Three electrons on a ring with two barriers

Three electrons (ħ = m = 1) move in the continuum on a ring of circumference 4, with −2 ≤ x ≤ 2, in the potential v(x) = 0.2χ[−1.25, −0.75] + 2χ[0.75, 1.25], where χ is 1 on its interval and 0 elsewhere. They have the softened Coulomb repulsion w(r) = 2/√(r² + 0.25) along the chord r = (4/π)|sin(πΔx/4)|. E is the lowest doublet without flux. What does a flux Φ of half a quantum do?

Bounds, including those on w and one-electron levels, are rounded outwards (lower ones down, upper ones up). Tabulated gaps come from the printed numbers.

The lowest one-electron levels are:
Φ | orbital | free wavenumber | energy to first order in v | certified at least
0 | 1 | 0 | 0 + 0.275 | 0.194
0 | 2, 3 | ±(1/2)π | 1.234 + 0.275 ± 0.248 | 1.259, 1.737
0 | 4, 5 | ±π | 4.935 + 0.275 ± 0.175 | 5.029, 5.419
½ | 1, 2 | ±(1/4)π | 0.308 + 0.275 ± 0.219 | 0.362, 0.691
½ | 3, 4 | ±(3/4)π | 2.776 + 0.275 ± 0.176 | 2.871, 3.252
Dropping w gives E ≥ 2 × 0.194 + 1.259 = 1.647, and w ≥ w(4/π) ≥ 1.462 for each of three pairs raises that to 6.033.

A preliminary trial state gives E ≤ 7.8. Bazley's inequality w ≥ P[P(w + c)⁻¹P]⁻¹P − c holds for any projection P and shift c > 0. If P keeps the orbital products with energy under the cutoff 7.8 + 3c, all others stay at or above 7.8, and a finite matrix gives the bound. Projected singly, the pairs in the orbitals (1,1,2), even or odd under exchange, would trade means for harmonic means:
pair | number | ⟨w⟩ | 1/⟨1/(w + 0.3)⟩ − 0.3
(1,1) even | 1 | 2.335 | 2.106
(1,2) odd | 1.5 | 2.287 − 0.570 ≈ 1.717 | 1.669
(1,2) even | 0.5 | 2.287 + 0.570 ≈ 2.857 | 2.647
First order is about 1.647 + 2.335 + 1.5 × 1.717 + 0.5 × 2.857 ≈ 7.986. The cutoff 8.7 keeps 25 doublets and gives 7.775. The best trial state's main configurations in the first eight orbitals have these uncertified weights.
orbitals | energy | in that matrix's lowest state | in the best trial state
(1,1,2) | 2 × 0.194 + 1.259 = 1.647 | 0.9554 | 0.9516
(2,3,3) | 1.259 + 2 × 1.737 = 4.733 | 0.0171 | 0.0183
(1,2,3) | 0.194 + 1.259 + 1.737 = 3.190 | 0.0161 | 0.0167
(1,2,5) | 0.194 + 1.259 + 5.419 = 6.872 | 0.0050 | 0.0055
(1,3,4) | 0.194 + 1.737 + 5.029 = 6.960 | 0.0048 | 0.0052
(1,1,4) | 2 × 0.194 + 5.029 = 5.417 | 0.0014 | 0.0015
(2,4,4) | 1.259 + 2 × 5.029 = 11.317 | left out | 0.0003
all others | – | 0.0002 | 0.0009

Rayleigh–Ritz gives upper bounds, and gaps are relative to w's effect, 6.15.
c | cutoff | states | lower | upper | gap | time
0.3 | 8.7 | 25 | 7.775 | 7.810 | 0.57% | 40 ms
3 | 16.8 | 62 | 7.7960 | 7.8007 | 0.076% | 50 ms
7 | 28.8 | 152 | 7.79872 | 7.79935 | 0.010% | 70 ms
15 | 52.8 | 386 | 7.799113 | 7.799184 | 0.0012% | 0.15 s
30 | 97.8 | 978 | 7.799126 | 7.799180 | 0.00088% | 0.69 s
At the fixed cutoff 52.8, c = 0.75 gives 7.799037, c = 7.5 gives 7.799100, c = 15 gives 7.799113 and c = 16.5 gives only the omitted states' 52.8 − 3 × 16.5 = 3.3. Altogether 7.799126 ≤ E ≤ 7.799180. Even without w, the enclosures of the orbital energies would leave a gap of 4.0×10⁻⁵.

The same method encloses the other states.
state | bound without w | main orbitals and weight | lower | upper | minus E
lowest quartet at Φ = 0 | 3.190 | (1,2,3), over 99% | 8.705224 | 8.705307 | [0.906044, 0.906181]
lowest doublet at Φ = ½ | 1.415 | (1,1,2), 95% | 7.581245 | 7.581304 | [−0.217935, −0.217822]
lowest quartet at Φ = ½ | 3.924 | (1,2,3), over 99% | 9.428827 | 9.428893 | [1.629647, 1.629767]
The flux lowers the ground state by between 0.217822 and 0.217935. The ground state is a doublet at both fluxes.

Other repulsions give:
w | ground state at Φ = 0 | at Φ = ½ | shift
0.2/√(r² + 0.25) | doublet [2.28037, 2.28043] | doublet [2.05177, 2.05183] | [−0.22866, −0.22854]
0.5/√(r² + 0.25) | doublet [3.21978, 3.21984] | doublet [2.99457, 2.99463] | [−0.22527, −0.22515]
1/√(r² + 0.25) | doublet [4.76645, 4.76651] | doublet [4.54543, 4.54550] | [−0.22108, −0.22095]
3/√(r² + 0.25) | doublet [10.76474, 10.76482] | doublet [10.54472, 10.54480] | [−0.22010, −0.21994]